Is there a bond in the 4fπ state of CH⁶⁺?

An electron in ℝ³ has H = −½Δ − 6/r_A − 1/r_B in atomic units, with A and B fixed R apart. In ξ = (r_A+r_B)/R and η = (r_B−r_A)/R, the level that becomes 4f in the united atom, 4fπ, has axial angular momentum m = 1, no node in ξ and 2 nodes in η. With its energy E(R), does W = E + 6/R have a well, or dip under its limit at infinite R?

Bounds are rounded outwards (lower ones down, upper ones up), with distances after "good to" rounded up. The percentage and the limit on t come from the printed numbers, and are rounded down.

2pπ, 3dπ and 4fπ never cross, so at large R they end at −9/2 (n = 2 on A), −2 (n = 3 on A) and −9/8 (n = 4 on A), 4fπ with parabolic numbers n₁ = 0, n₂ = 2. There W ≈ −9/8 + 5/R − 2/R² − 2/R³ (uncertified), which repels at long range through the charges 1 and 5 of the fragments.

With E = −2p²/R², 2r_Ar_B(H−E) is the sum of X = −∂(ξ²−1)∂ + 1/(ξ²−1) + p²(ξ²−1) − 7Rξ on ξ > 1 and Y = −∂(1−η²)∂ + 1/(1−η²) + p²(1−η²) − 5Rη on |η| < 1. X's lowest eigenvalue α and Y's third β grow with p and cancel at the level, so 4fπ lies above a trial energy exactly when α + β > 0 there. On Laguerre and Legendre series, X and Y are diagonal plus a sum of squares. Dropping the squares beyond a cut gives exact floors under α and β, and zeroing the coefficients beyond it gives ceilings. At R = 3.7, cuts at N Laguerre and L Legendre terms give:
N | L | W ≥ | W ≤ | above −9/8?
2 | 4 | −1.24 | 0.28 | undecided
2 | 6 | −0.01 | 0.13 | yes
2 | 8 | 0.09 | 0.12 | yes
3 | 8 | 0.10 | 0.12 | yes

By the virial theorem the product RE falls as R grows, with slope −⟨−½Δ⟩. So a floor under E at R keeps W ≥ −9/8 inwards as far as (RE + 6)/(−9/8). From R = 50:
E(50) ≥ −1.146, so RW ≥ 50×(−1.146) + 6 = −51.3, good to 45.6.
E(45.6) ≥ −1.15, so RW ≥ 45.6×(−1.15) + 6 = −46.44, good to 41.3.
E(41.3) ≥ −1.16, so RW ≥ 41.3×(−1.16) + 6 = −41.908, good to 37.3.
E(37.3) ≥ −1.16, so RW ≥ 37.3×(−1.16) + 6 = −37.268, good to 33.2.
E(33.2) ≥ −1.16, so RW ≥ 33.2×(−1.16) + 6 = −32.512, good to 28.9.
E(28.9) ≥ −1.17, so RW ≥ 28.9×(−1.17) + 6 = −27.813, good to 24.8.
E(24.8) ≥ −1.17, so RW ≥ 24.8×(−1.17) + 6 = −23.016, good to 20.5.
E(20.5) ≥ −1.18, so RW ≥ 20.5×(−1.18) + 6 = −18.19, good to 16.2.
E(16.2) ≥ −1.2, so RW ≥ 16.2×(−1.2) + 6 = −13.44, good to 12.
E(12) ≥ −1.23, so RW ≥ 12×(−1.23) + 6 = −8.76, good to 7.8.
E(7.8) ≥ −1.29, so RW ≥ 7.8×(−1.29) + 6 = −4.062, good to 3.7.
E(3.7) ≥ −1.52, so RW ≥ 3.7×(−1.52) + 6 = 0.376, which isn't negative.
These 12 steps (0.2 s) prove W ≥ −9/8 for all R ≤ 50. They exclude neither a well above −9/8 nor one beyond 50. The 5/R alone would allow steps of 5/(9/8) ≈ 4.44; the first is 4.4, and the shortest but the last 4.

At R = 3.7, E ≤ −1.510 lies at least 0.385 under −9/8, which is at least 23.7% of the repulsion 6/3.7. Multiplying both charges by t and dividing R by t multiplies E by t² and the repulsion by t³, so 4fπ would dip under its limit for t < 0.237.